A wire network of seven cells at flux 3/8 per square

· · 1 2 ·
· · 3 3 4
5 5 5 3 ·
6 5 7 · ·

Equal digits mark the unit squares of one cell, and thin wires follow the cells' outlines. With f = 3/8 flux quanta per square, bound the lowest eigenvalue λ of (−i d/ds − a)², where a is the vector potential along a wire and junctions are Kirchhoff. In a superconductor, λ sets the Little–Parks shift of Tc.

Bounds are rounded outwards (lower ones down, upper ones up). Percentages come from the printed bounds.

From the picture's lower left corner, the junctions are at A(3, 4), B(2, 3), C(3, 3), D(4, 3), E(2, 2), F(4, 2), G(0, 1), H(3, 1), I(1, 0), J(2, 0). A ring of length P whose flux is δ from an integer costs at least (2πδ/P)². Share out each wire's kinetic energy among rings:

cells enclosed | wires | P | flux | level | share | share×level ≥
1 | AB AC BC | 4 | 3/8 | 9π²/256 | 1/4 | 0.0867
2 | AC AD CD | 4 | 3/8 | 9π²/256 | 1/4 | 0.0867
4 | DF DF′ | 4 | 3/8 | 9π²/256 | 1/4 | 0.0867
5 | EG EH GI HJ′ IJ | 10 | 3/2 | π²/100 | 1/2 | 0.0493
6 | GI GI′ | 4 | 3/8 | 9π²/256 | 1/4 | 0.0867
7 | HJ HJ′ | 4 | 3/8 | 9π²/256 | 1/4 | 0.0867
2, 3 | AC AD BC BE DF EH FH | 10 | 3/2 | π²/100 | 1/4 | 0.0246
3, 4 | BC BE CD DF′ EH FH | 10 | 3/2 | π²/100 | 1/4 | 0.0246
1, 2, 3, 4, 5, 6, 7 | AB AD BE DF′ EG FH GI′ HJ IJ | 18 | 9/2 | π²/324 | 1/2 | 0.0152

No wire's shares may exceed 1 in all, and each wire collects share×level from every ring through it. The phase θ is for later.

wire | cells beside it | ℓ | θ = 2πf∫x dy | share used | cost per probability
AB | 1 | 2 | −3π/2 | 3/4 | 0.0867 + 0.0152 = 0.1019
AC | 1, 2 | 1 | −9π/4 | 3/4 | 0.0867 + 0.0867 + 0.0246 = 0.1980
AD | 2 | 2 | −3π | 1 | 0.0867 + 0.0246 + 0.0152 = 0.1265
BC | 1, 3 | 1 | 0 | 3/4 | 0.0867 + 0.0246 + 0.0246 = 0.1359
BE | 3 | 1 | −3π/2 | 1 | 0.0246 + 0.0246 + 0.0152 = 0.0644
CD | 2, 3 | 1 | 0 | 1/2 | 0.0867 + 0.0246 = 0.1113
DF | 3, 4 | 1 | −3π | 1/2 | 0.0867 + 0.0246 = 0.1113
DF′ | 4 | 3 | −15π/4 | 1 | 0.0867 + 0.0246 + 0.0152 = 0.1265
EG | 5 | 3 | 0 | 1 | 0.0493 + 0.0152 = 0.0645
EH | 3, 5 | 2 | −9π/4 | 1 | 0.0493 + 0.0246 + 0.0246 = 0.0985
FH | 3 | 2 | −3π | 1 | 0.0246 + 0.0246 + 0.0152 = 0.0644
GI | 5, 6 | 2 | −3π/4 | 3/4 | 0.0493 + 0.0867 = 0.1360
GI′ | 6 | 2 | 0 | 3/4 | 0.0867 + 0.0152 = 0.1019
HJ | 7 | 2 | −9π/4 | 3/4 | 0.0867 + 0.0152 = 0.1019
HJ′ | 5, 7 | 2 | −3π/2 | 3/4 | 0.0493 + 0.0867 = 0.1360
IJ | 5 | 1 | 0 | 1 | 0.0493 + 0.0152 = 0.0645

The cheapest wire bounds the whole, so λ ≥ 0.0644, set by BE and FH. From above, London's trial state has constant modulus. If its phase winds (0, 1, 1, 0, 2, 0, 0) times around the cells, its loop currents 2πj obey Kirchhoff's equations, with lengths as resistances and winding − flux as the source:

4j₁ − j₂ − j₃ = −3/8
−j₁ + 4j₂ − j₃ = 1 − 3/8
−j₁ − j₂ + 8j₃ − j₄ − 2j₅ = 1 − 9/8
−j₃ + 4j₄ = −3/8
−2j₃ + 10j₅ − 2j₆ − 2j₇ = 2 − 3/2
−2j₅ + 4j₆ = −3/8
−2j₅ + 4j₇ = −3/8

Thus j ≈ (−0.0636, 0.1364, −0.0158, −0.0977, 0.0117, −0.0879, −0.0879), and Σj×(right side) ≈ 0.2195. Times 4π², over the total length 28, this gives λ ≤ 0.3095. The windings (0, 0, 1, 0, 2, 0, 0) give the next-lowest value, 0.3247.

Solving on each wire gives an exact count. The levels below k² number Σ⌊kℓ/π⌋ plus the negative pivots of the Hermitian matrix with diagonal Σ cot kℓ and off-diagonals −Σexp(iθ)/sin kℓ.

Here every kℓ is below π, so only the pivots count.

k | pivots, A to J | count
0.4414 | 3.76, 4.61, 4.14, 4.07, 1.76, 2.41, 1.29, 1.11, 2.67, 0.0037 | 0
0.4415 | 3.76, 4.61, 4.14, 4.07, 1.76, 2.41, 1.29, 1.10, 2.66, −0.0051 | 1

The count gives 0.194833 ≤ λ ≤ 0.194923. The rings reach 33% of that upper bound, and London's exceeds it by 59%.

The three methods at this and other fields:

flux f | rings' bound, best shares | λ | London's bound | windings
1/16 | 0.0237 | 0.0448 to 0.0449 | 0.0474 | (0, 0, 0, 0, 0, 0, 0)
1/8 | 0.0422 | 0.0782 to 0.0783 | 0.0896 | (0, 0, 0, 0, 1, 0, 0)
3/16 | 0.0355 | 0.0776 to 0.0777 | 0.0879 | (0, 0, 1, 0, 1, 0, 0)
1/4 | 0.0544 | 0.121 to 0.122 | 0.137 | (0, 0, 1, 0, 1, 0, 0)
3/8 | 0.0645 | 0.194833 to 0.194923 | 0.310 | (0, 1, 1, 0, 2, 0, 0)
1/2 | 0.0798 | 0.238 to 0.239 | 0.436 | (0, 1, 2, 0, 2, 0, 1)